Slowest relaxation of a stirred mixture of 3 species

N particles react by
A + B ⇌ 2B, k = 6 forward, 2 back
A + C ⇌ 2B, k = 9 forward, 1 back
A + C ⇌ B + C, k = 6 forward, 2 back
2B ⇌ 2C, k = 1 forward, 9 back
B + C ⇌ 2C, k = 1 forward, 3 back
at rates k·nn′/N, or k·n(n − 1)/N for like reactants. Bound the master equation's least nonzero decay rate Δ, over all compositions, as N → ∞.

All bounds are rounded outwards (lower ones down, upper ones up). The percentage width comes from the printed bounds.

Write dp/dt = −Hp/N. Detailed balance holds at A:B:C = 1:3:1, so H is similar to a sum of positive terms hᵢⱼ, one for each pair of particles. Two particles: H = [[6,0,−4,0,0], [0,15,−2,−2,0], [−6,−9,8,0,−18], [0,−6,0,3,−6], [0,0,−2,−1,24]] on AB,AC,BB,BC,CC; and H = 0 on any other pair. So a pair term has norm at most 26.64.

Upper bounds. The fractions obey a′ = −6ab − 15ac + 3b² + 2bc, b′ = 6ab + 24ac − 6b² − 3bc + 21c², c′ = −9ac + 3b² + bc − 21c². Near an equilibrium, linear observables are eigenfunctions up to an error of order 1/√N, so each nonzero eigenvalue x of the linearized dynamics is at least Δ. Among the species present, its matrix is minus the Jacobian. For absent species it is instead minus the rate matrix of one such particle in that background, which counts as lost when a reaction leaves two of them. For example, by composition A:B:C,
1:0:0 has [[0,0,0], [0,6,0], [0,0,15]], x(x − 6)(x − 15) = 0, so Δ ≤ 6.
1:3:1 has [[33,−14,9], [−42,33,−57], [9,−19,48]]/5, x(5x² − 114x + 501) = 0, so Δ ≤ (57 − 2√186)/5 ≤ 5.9448.

Lower bounds. H² sums products of pair terms that coincide (≥ 0), share one particle (T) or are disjoint (R ≥ 0). If T + tR ≥ κH for n particles and some fixed t, averaging over the n-subsets of N particles gives T + tR(n − 3)/(N − 3) ≥ κH(N − 2)/(n − 2). For large N the left side is at most H², so Δ ≥ κ/(n − 2). For n = 3, κ is the least generalized eigenvalue away from the zero mode. On the class of connected states on which H acts:
AAB,AAC,ABB,ABC,ACC,BBB,BBC,BCC,CCC: H = [[12,0,−4,0,0,0,0,0,0], [0,30,−2,−2,0,0,0,0,0], [−12,−18,20,0,−18,−12,0,0,0], [0,−12,0,24,−6,−6,−8,0,0], [0,0,−2,−1,54,0,−2,−4,0], [0,0,−12,−9,0,24,0,−18,0], [0,0,0,−12,−18,0,14,−6,−54], [0,0,0,0,−12,−6,−2,30,−18], [0,0,0,0,0,0,−2,−2,72]], T = [[72,0,−72,0,0,48,0,0,0], [0,450,−54,−72,0,36,16,0,0], [−216,−486,402,90,−756,−360,36,216,0], [0,−432,60,414,−234,−150,−164,132,216], [0,0,−84,−39,1914,54,−74,−252,36], [144,324,−360,−225,486,456,36,−396,324], [0,144,36,−246,−666,36,252,6,−2808], [0,0,72,66,−756,−132,2,432,−1242], [0,0,0,12,12,12,−104,−138,3474]], κ = −0.1067
That proves nothing.

Lower bounds on Δ as n grows. Knabe's version uses only the n-particle gap ε and the pair term's norm, and the other columns are κ/(n − 2):
n | largest matrix | gap ε of H ≥ | Knabe (ε − 26.64)/(n − 2) | t = 0 | t = 1 | t = 100 | seconds
3 | 9 | 6.833 | none | fails (≈ −0.11) | fails (≈ −0.11) | fails (≈ −0.11) | 0.02
4 | 14 | 11.19 | none | 0.553 | 1.22 | 4.31 | 0.02
5 | 20 | 15.65 | none | 0.954 | 2.03 | 5.18 | 0.02
7 | 35 | 26.03 | none | 1.39 | 3.11 | 5.78 | 0.03
10 | 65 | 44.8 | 2.27 | 1.70 | 4.12 | 5.916 | 0.04
15 | 135 | 76.18 | 3.81 | 1.91 | 4.84 | 5.930 | 0.09
25 | 350 | 136.1 | 4.75 | 2.06 | 5.32 | 5.9369 | 0.7

So 5.9369 ≤ Δ ≤ 5.9448, a width of 0.13% of the upper bound. A worst state (uncertified) at n = 25, t = 100 has mean composition 22:58:20%, against 20:60:20% for the best equilibrium above.